Consistent marginals for the spin-3/2 XXZ chain with biquadratic exchange

Each site n ∈ ℤ has a spin Sₙ of length 3/2 (ħ = 1), and

H = Σₙ [SˣₙSˣₙ₊₁ + SʸₙSʸₙ₊₁ + 0.25 SᶻₙSᶻₙ₊₁ − 0.2 (Sₙ·Sₙ₊₁)²].

Bound the ground-state energy per site, e, by requiring a cluster's density matrix to look translation invariant.

Gaps and percentages come from the printed, rounded numbers.

On S₁S₂S₃, sharing each term equally among its copies gives

K = (1/2) (Sˣ₁Sˣ₂ + Sʸ₁Sʸ₂ + Sˣ₂Sˣ₃ + Sʸ₂Sʸ₃) + (1/8) (Sᶻ₁Sᶻ₂ + Sᶻ₂Sᶻ₃) − (1/10) [(S₁·S₂)² + (S₂·S₃)²],

whose translates add up to H. The lowest sectors of K begin at −4.5897 for total Sᶻ = ±½ (12 states), −4.201 for ±3/2 (10) and −2.763 for ±5/2 (6). So e ≥ −4.5897 (bounds are verified and rounded outwards). Averaged over translations, the true state has the same reduced density matrix (marginal) on S₁S₂ and S₂S₃, and minimizing ⟨K⟩ under that condition raises the bound to −4.5137. To see what matters, each row below requires one more operator to have the same mean on all its copies in the cluster. Each was picked for its gain and simplicity, from up to 13 tried at that step. Any last rows that gained almost nothing are left out.

operator | copies' means in the previous optimal density matrix | e ≥ | part of the full gain so far
(Sᶻₙ)² | 0.65, 0.87, 0.65 | −4.5210 | 90%

The multipliers of these conditions add terms that cancel between translates. Rounded, they give the certificate

K′ = 0.5 (Sˣ₁Sˣ₂ + Sʸ₁Sʸ₂) + 0.5 (Sˣ₂Sˣ₃ + Sʸ₂Sʸ₃) + 0.125 Sᶻ₁Sᶻ₂ + 0.125 Sᶻ₂Sᶻ₃ − 0.1 (S₁·S₂)² − 0.1 (S₂·S₃)² − 0.25 (Sᶻ₁)² + 0.5 (Sᶻ₂)² − 0.25 (Sᶻ₃)².

The lowest sectors of K′ begin at −4.52291 for total Sᶻ = ±½, −4.424 for ±3/2 and −3.307 for ±5/2. So e ≥ −4.5230. The last row's −4.5210 uses the multipliers before rounding, and the full −4.5137 uses all the conditions, in separate certificates.

On S₁…S₄, equal shares give −4.613, and equal marginals on S₁S₂S₃ and S₂S₃S₄ give −4.470.

operator | copies' means in the previous optimal density matrix | e ≥ | part of the full gain so far
SˣₙSˣₙ₊₁ + SʸₙSʸₙ₊₁ | −2.63, −1.94, −2.63 | −4.482 | 92%
(Sᶻₙ)² | 0.68, 0.82, 0.82, 0.68 | −4.472 | 99%

Rounded, the multipliers of these conditions give

K″ = 0.14 (Sˣ₁Sˣ₂ + Sʸ₁Sʸ₂) + 0.72 (Sˣ₂Sˣ₃ + Sʸ₂Sʸ₃) + 0.14 (Sˣ₃Sˣ₄ + Sʸ₃Sʸ₄) + 0.08 Sᶻ₁Sᶻ₂ + 0.09 Sᶻ₂Sᶻ₃ + 0.08 Sᶻ₃Sᶻ₄ − 0.06 (S₁·S₂)² − 0.08 (S₂·S₃)² − 0.06 (S₃·S₄)² − 0.06 (Sᶻ₁)² + 0.06 (Sᶻ₂)² + 0.06 (Sᶻ₃)² − 0.06 (Sᶻ₄)².

The lowest sectors of K″ begin at −4.4754 for total Sᶻ = 0, −4.384 for ±1 and −4.179 for ±2. So e ≥ −4.476. The last row's −4.472 uses the multipliers before rounding, and the full −4.470 uses all the conditions, in separate certificates.

Matrix-product states of bond dimension χ give e ≤ −4.135 (χ = 2), −4.243 (χ = 4), −4.261 (χ = 8), −4.263 (χ = 16) and −4.264 (χ = 32). The best product state found has −3.713, so the correlation energy is about 0.551. The table's three lower bounds impose no condition, equal means for the terms of H, and equal marginals. The gap from the third to −4.264 is given relative to the correlation energy.

cluster | states | no condition | terms of H | marginals | gap | time
S₁S₂ | 16 | −5.723 | −5.723 | −5.723 | 265% | 0.04 s
S₁S₂S₃ | 64 | −4.5897 | −4.5897 | −4.5137 | 45% | 0.1 s
S₁…S₄ | 256 | −4.613 | −4.477 | −4.470 | 37% | 0.3 s

Hence −4.470 ≤ e ≤ −4.264. The lower bound comes from the marginals on S₁…S₄, by a separate certificate that is not printed. On S₁…S₄, operators outside H close 3% of the gap left at −4.477.

uncertified mean | optimum on 3 spins | on 4 | trial state
SˣₙSˣₙ₊₁ + SʸₙSʸₙ₊₁ | −2.502 | −2.410 | −2.358
SᶻₙSᶻₙ₊₁ | −0.409 | −0.476 | −0.373
(Sₙ·Sₙ₊₁)² | 9.545 | 9.704 | 9.062
(Sᶻₙ)² | 0.747 | 0.823 | 0.786

The optimum has entropy 1.20 bits on S₁S₂S₃ but 1.95 on S₁S₂, a drop that no translation-invariant state can have. On S₁…S₄ the drop is 1.9 bits.

With coefficient g on O = (Sₙ·Sₙ₊₁)², equal marginals within S₁…S₄ and freshly optimized trial states with χ ≤ 16 give:

g | e ≥ | e ≤ | product state | gap | ⟨O⟩ at the optimum | in the trial state
−0.1 | −3.510 | −3.364 | −2.981 | 38% | 9.491 | 8.913
−0.2 | −4.470 | −4.263 | −3.713 | 38% | 9.704 | 9.060
−0.3 | −5.449 | −5.175 | −4.444 | 37% | 9.859 | 9.165
−0.4 | −6.441 | −6.095 | −5.175 | 38% | 9.972 | 9.245
−0.6 | −8.451 | −7.956 | −6.638 | 38% | 10.120 | 9.359